Proving the ground-state spin of a square-planar d⁵ complex as the hopping varies

The cluster has seven orbitals and nine electrons, with model parameters in eV:
- ion A: orbitals xz, yz, xy, z² and x²−y² at ε = −16.6, with x²−y² raised by 2; U = 5, J = 0.8
- ligand L: orbitals z² and x²−y² at ε = 0; no interaction
Each atom has Σ εᵢnᵢ + U Σ nᵢ↑nᵢ↓, plus Kanamori's (U − 5J/2)nᵢnⱼ − 2J Sᵢ·Sⱼ + J(c†ᵢ↑c†ᵢ↓cⱼ↓cⱼ↑ + h.c.) for each pair of its orbitals. The hopping −t Σσ (c†ᵢσ cⱼσ + h.c.) has t = 1 for A(z²)–L(z²); t = 1.7 for A(x²−y²)–L(x²−y²). Ligand orbitals are named after the d orbitals whose symmetry they share.

Let H(λ) be this Hamiltonian with every hopping multiplied by λ. E(S) is the finite model's lowest energy with nine electrons and total spin S. Which spin is lowest at each point of 1 ≤ λ ≤ 2?

Lower bounds are rounded down, intervals where the spin is proved are rounded inwards, and those that contain a crossing outwards. Percentages come from the printed intervals.

Values on a grid prove nothing in between, but each E is a minimum of functions linear in λ, and so is concave. It therefore lies above the chord through any two lower bounds, between their points, and below the straight line ⟨H(λ)⟩ of any one trial state, whose slope is that state's hopping energy per unit λ. The lower bounds below come from verified Cholesky factorizations (the numbers of multiplets are 224 for S = 3/2 and 21 for S = 5/2; 0.5 s in all), and the lines from the lowest state at each point, rounded upwards.

λ | E(3/2) ≥ | line above E(3/2) | E(5/2) ≥ | line above E(5/2) | other spins ≥
1 | −55.4181 | −52.0949 − 3.323λ | −56.0068 | −54.2833 − 1.7233λ | −53.7918
1.368 | −56.6934 | −51.7835 − 3.589λ | −56.6938 | −53.9712 − 1.9901λ | −55.3414
1.4 | −56.8085 | −51.7581 − 3.6073λ | −56.7578 | −53.9461 − 2.0082λ | −55.4814
2 | −59.0565 | −51.3337 − 3.8613λ | −58.0437 | −53.5383 − 2.2526λ | −58.2143

The lines above E(3/2) from λ = 1.4 and 2 meet at λ ≈ 1.67087, at a height of −57.7854. The nearest rival chord, under E(5/2), is at −57.3383 there and clears both ends too, so S = 3/2 on that whole interval. Between λ = 1 and 1.368, the chord under E(3/2) minus the line −54.2833 − 1.7233λ above E(5/2) goes from 0.5885 to −0.0526256, which gives S = 5/2 from 1 up to 1.337. Between λ = 2 and 1.4, the chord under E(5/2) minus the line −51.3337 − 3.8613λ above E(3/2) goes from 1.0126 to −0.01828, which gives S = 3/2 from 2 down to 1.411. The points were chosen one at a time, each near the middle of a long stretch that was still open. Using every interval's chords and the lines from its two ends, they decide this much:

point added | proved | share of the range left open
1 and 2 | S = 5/2 on (1, 1.3); S = 3/2 on (1.45, 2) | 15%
1.4 | S = 5/2 on (1, 1.365); S = 3/2 on (1.371, 2) | 0.60%
1.368 | S = 5/2 on (1, 1.36815); S = 3/2 on (1.36835, 2) | 0.020%

The sextet and the quartet cross somewhere in 1.36815 ≤ λ ≤ 1.36835. At λ = 1.368 their lines' slopes are −1.9901 and −3.589, so raising λ favours the quartet.